Two-electron density-matrix bounds for H₂NSeH, (8e, 8o)

The model geometry is Cs, with these bond lengths in Å: N–Se 1.85; N–H1, N–H2 1.01; Se–H3 1.48. Angles: H1–N–Se 111°, H3–Se–N 96°. Dihedral: H1–N–Se–H3 118°. H is the Coulomb Hamiltonian of 8 electrons in the 8 natural orbitals of a ¹A′ CASSCF/cc-pVDZ solution, with 18 inner orbitals (13 a′, 5 a″) kept full. This finite model is defined by its integrals in double precision, and its lower bounds say nothing about the continuum.

Orbitals (Cs labels; main atomic weights):
1 (a′): σ(N–H); N 2p 47%, H1/H2 1s 28%
2 (a″): σ(N–H); N 2p 60%, H1/H2 1s 39%
3 (a′): σ(Se–H3); Se 4p 44%, H3 1s 38%
4 (a′): σ(N–Se); N 2p 52%, Se 4p 39%
5 (a′): σ*(N–Se); Se 4p 46%, N 2p 26%, non-valence 12%
6 (a′): σ*(Se–H3); H3 1s 48%, Se 4p 39%
7 (a′): σ*(N–H); H1/H2 1s 50%, N 2p 20%, non-valence 14%
8 (a″): σ*(N–H); H1/H2 1s 56%, N 2p 33%, non-valence 10%

The determinant Φ with occupations |22220000⟩ lies at −2455.9823 hartree. E is H's lowest singlet eigenvalue, in millihartree (mEh) from there, and −E will be called the correlation energy. How closely does each positivity condition bound E, and what does it forbid?

Energy bounds are rounded outwards (lower ones down, upper ones up). The gaps and percentages that follow come from the printed numbers, and are rounded down where marked ≥.

⟨H⟩ is linear in the one- and two-electron density matrices (the moments), so its minimum under conditions that every state obeys is a lower bound, here certified in interval arithmetic. The minimizing moments are called the optimum. With annihilators a, occupations n = a†a and their total N, ⟨B†B⟩ ≥ 0 for any linear combination B of monomials aa (D), a†a† (Q) or a†a (G). For aaa (T1) or a†aa (T2), the three-electron terms cancel in ⟨B†B + BB†⟩ ≥ 0. The moments are spin-invariant, and obey the sum rules ⟨X(N − 8)⟩ = ⟨XS_z⟩ = 0 for X = 1 or a†a. So the 8 electrons form 10 singlet and 18 triplet pairs, as do the 8 holes. The 616 distinct moments fill blocks of these sizes.
operators | A′ | A″
D, Q, spin 0 | 24 | 12
D, Q, spin 1 | 16 | 12
G, spin 0 | 40 | 24
G, spin 1 | 40 | 24
T1, spin 1/2 | 94 | 74
T1, spin 3/2 | 26 | 30
T2, spin 1/2 | 288 | 224
T2, spin 3/2 | 120 | 104

H couples Φ by V = 121 mEh to a function with occupations |22020200⟩ that lies Δ = 1238 above it, so those two alone reach about Δ/2 − √(V² + Δ²/4) = −12. Full CI (924 ¹A′ functions) gives a state Ψ with the leading weights |22220000⟩ 0.949, |22020200⟩ 0.010, |22202000⟩ 0.010, |11220011⟩ 0.0053, |20220002⟩ 0.0040, |21211001⟩ 0.0037 and occupations 1.980, 1.978, 1.971, 1.968, 0.033, 0.029, 0.021, 0.021. Ψ proves E ≤ −94.848 and is numerically exact, so a lower bound's gap to that is its own slack. Among cheaper upper bounds, CISD (87 functions) gives −90.6, CISDT (299 functions) gives −90.9 and CISDTQ (625 functions) gives −94.763.

In the ladder, Pauli caps each spin orbital at one electron. An eigenvalue is the least value of a condition's mean square over B with coefficients of norm 1, and the last column has those below −10⁻⁵ of the next two conditions, at each optimum.
conditions | E ≥ | gap | gap over −E | seconds | eigenvalues
D | −4389 | 4294.152 | 4527% | 0.2 | Q −3.0, G −12
D+Pauli | −2811 | 2716.152 | 2864% | 0.2 | Q −1.0, G −6.0
DQ | −507 | 412.152 | 435% | 0.2 | G −1.3, T1 −0.34
DG | −103.06 | 8.212 | 8.7% | 0.2 | Q −0.026, T1 −0.021
DQG | −100.39 | 5.542 | 5.8% | 0.2 | T1 −0.0042, T2 −0.0058
DQG+T1 | −96.384 | 1.536 | 1.6% | 0.6 | T2 −0.0023
DQG+T2 | −95.076 | 0.228 | 0.24% | 4.4 | –
DQG+T1+T2 | −95.076 | 0.228 | 0.24% | 5.6 | –

D alone lets orbital 3 [σ(Se–H3)] hold 3.80 electrons, and Pauli closes 37% of the D gap.

The D+Pauli optimum violates Q, for example on orbital 2 [σ(N–H)]. For B = a†₂↑a†₂↓, B†B = (1−n₂↑)(1−n₂↓) = 1 − n₂↑ − n₂↓ + n₂↑n₂↓ has the mean 0.005 in Ψ, but −0.833 in that optimum. In all, Q closes 85% of the D+Pauli gap. Imposing this inequality alone gives E ≥ −2701, or 4.8% of the gain from Q.

The DQ optimum violates G, for example on orbitals 2 [σ(N–H)], 6 [σ*(Se–H3)] and 8 [σ*(N–H)]. Take B₁ = a†₈↑a₆↓ and B₂ = a†₂↑a₆↓.
rounded mean of | Ψ | DQ
B₁†B₁ = n₆↓(1−n₈↑) = n₆↓ − n₆↓n₈↑ | 0.014 | 0.111
B₂†B₂ = (1−n₂↑)n₆↓ = n₆↓ − n₂↑n₆↓ | 0.000 | −0.008
B₁†B₂ = −n₆↓a†₂↑a₈↑ | 0.000 | 0.126
The last column's −0.008 for B₂ is already impossible, and the cross term makes it worse. For B = B₁ − B₂, ⟨B†B⟩ = 0.111 − 0.008 − 2×0.126 = −0.149, against 0.014 in Ψ. In all, G closes 99% of the DQ gap. Imposing this 2×2 block alone gains next to nothing. All of G on these 3 orbitals gives E ≥ −505, or 0.5% of the gain from G.

The DG optimum violates Q, for example on orbitals 1 [σ(N–H)], 4 [σ(N–Se)] and 5 [σ*(N–Se)]. Take B₁ = a†₅↑a†₅↓, B₂ = a†₄↑a†₄↓ and B₃ = a†₁↑a†₁↓.
rounded mean of | Ψ | DG
B₁†B₁ = (1−n₅↑)(1−n₅↓) = 1 − n₅↑ − n₅↓ + n₅↑n₅↓ | 0.9790 | 0.9790
B₂†B₂ = (1−n₄↑)(1−n₄↓) = 1 − n₄↑ − n₄↓ + n₄↑n₄↓ | 0.0112 | 0.0121
B₃†B₃ = (1−n₁↑)(1−n₁↓) = 1 − n₁↑ − n₁↓ + n₁↑n₁↓ | 0.0037 | 0.0034
B₁†B₂ = a₅↓a₅↑a†₄↑a†₄↓ = a†₄↑a†₄↓a₅↓a₅↑ | −0.1019 | −0.1117
B₁†B₃ = a₅↓a₅↑a†₁↑a†₁↓ = a†₁↑a†₁↓a₅↓a₅↑ | −0.0110 | −0.0319
B₂†B₃ = a₄↓a₄↑a†₁↑a†₁↓ = a†₁↑a†₁↓a₄↓a₄↑ | 0.0015 | −0.0030
For B = B₁ + 5B₂ + 4B₃, the last column gives ⟨B†B⟩ = 0.9790 + 25×0.0121 + 16×0.0034 − 10×0.1117 − 8×0.0319 − 40×0.0030 = −0.1563, against 0.2712 in Ψ. In all, Q closes 33% of the DG gap. Imposing this 3×3 block alone gives E ≥ −102.90, or 6.0% of the gain from Q. All of Q on these 3 orbitals gives E ≥ −102.90, or 6.0% of that gain.

The DQG optimum violates T1, for example on orbitals 2 [σ(N–H)] and 7, 8 [σ*(N–H)]. Take B₁ = a₈↑a₇↓a₇↑ and B₂ = a₈↑a₂↓a₂↑ (braces are anticommutators).
rounded mean of | Ψ | DQG
{B₁†, B₁} = n₇↑n₇↓n₈↑ + (1−n₇↑)(1−n₇↓)(1−n₈↑) = 1 − n₇↑ − n₇↓ − n₈↑ + n₇↑n₇↓ + n₇↑n₈↑ + n₇↓n₈↑ | 0.9767 | 0.9791
{B₂†, B₂} = n₂↑n₂↓n₈↑ + (1−n₂↑)(1−n₂↓)(1−n₈↑) | 0.0013 | 0.0004
{B₁†, B₂} = [n₈↑ + (1−n₈↑)]a†₇↑a†₇↓a₂↓a₂↑ = a†₇↑a†₇↓a₂↓a₂↑ | −0.0267 | −0.0387
In the last column the cross term's size exceeds the Cauchy–Schwarz limit √(0.9791×0.0004) = 0.0198. For B = B₁ + 17B₂, ⟨B†B + BB†⟩ = 0.9791 + 289×0.0004 − 34×0.0387 = −0.2211, against 0.4446 in Ψ. In all, T1 closes 72% of the DQG gap. Imposing this 2×2 block alone gives E ≥ −100.32, or 1.7% of the gain from T1. All of T1 on these 3 orbitals gives E ≥ −100.28, or 2.7% of that gain.

The DQG optimum violates T2, for example on orbitals 1, 2 [σ(N–H)] and 7, 8 [σ*(N–H)]. Take B₁ = a†₂↓a₇↑a₂↑ and B₂ = a†₁↓a₈↑a₂↑.
rounded mean of | Ψ | DQG
{B₁†, B₁} = n₂↑(1−n₂↓)n₇↑ + (1−n₂↑)n₂↓(1−n₇↑) = n₂↓ − n₂↑n₂↓ + n₂↑n₇↑ − n₂↓n₇↑ | 0.0067 | 0.0057
{B₂†, B₂} = (1−n₁↓)n₂↑n₈↑ + n₁↓(1−n₂↑)(1−n₈↑) | 0.0015 | 0.0000
{B₁†, B₂} = −[n₂↑ + (1−n₂↑)]a†₁↓a†₇↑a₈↑a₂↓ = −a†₁↓a†₇↑a₈↑a₂↓ | 0.0020 | 0.0021
In the last column B₂ has a mean square of about zero, which by Cauchy–Schwarz leaves no room for such a cross term. For B = B₁ − 2B₂, ⟨B†B + BB†⟩ = 0.0057 + 4×0.0000 − 4×0.0021 = −0.0027, against 0.0047 in Ψ. In all, T2 closes 96% of the DQG gap. Imposing this 2×2 block alone gains next to nothing. All of T2 on these 4 orbitals gives E ≥ −100.33, or 1.1% of the gain from T2.

T2 closes 85% of the DQG+T1 gap. Its eigenvalue −0.0023 at that optimum belongs to B = 0.46 n₆↓a₃↑ + 0.46 n₆↑a₃↑ − 0.41 n₃↓a₃↑ + 0.19 a†₁↓a₃↓a₃↑ − 0.16 a†₃↓a₆↓a₆↑ + …

The optima's moments, here and above, are uncertified. In this selection, n with no arrow counts both spins, and S is an orbital's spin.
rounded mean of | Ψ | DQG+T1+T2 | DQG+T1 | DQG | DQ
n₁ | 1.980 | 1.980 | 1.980 | 1.977 | 1.628
n₂ | 1.978 | 1.978 | 1.977 | 1.976 | 1.655
n₃ | 1.971 | 1.971 | 1.970 | 1.970 | 1.339
n₄ | 1.968 | 1.967 | 1.967 | 1.965 | 1.606
n₅ | 0.033 | 0.033 | 0.034 | 0.036 | 0.390
n₆ | 0.029 | 0.029 | 0.029 | 0.030 | 0.678
n₇ | 0.021 | 0.021 | 0.022 | 0.023 | 0.360
n₈ | 0.021 | 0.021 | 0.022 | 0.023 | 0.345
a†₆↑a†₆↓a₃↓a₃↑ | −0.102 | −0.102 | −0.103 | −0.105 | −0.063
a†₅↑a†₅↓a₄↓a₄↑ | −0.102 | −0.102 | −0.104 | −0.110 | −0.252
a†₈↑a†₈↓a₂↓a₂↑ | −0.065 | −0.065 | −0.067 | −0.070 | −0.169
S₂·S₈ | −0.006 | −0.005 | −0.006 | −0.005 | −0.001
S₄·S₅ | −0.005 | −0.005 | −0.005 | −0.005 | −0.003

So −95.076 ≤ E ≤ −94.848. CISD provably holds at least 90.6/100.39 ≥ 90.2% of the correlation energy by DQG, and 90.6/95.076 ≥ 95.2% by DQG+T1+T2.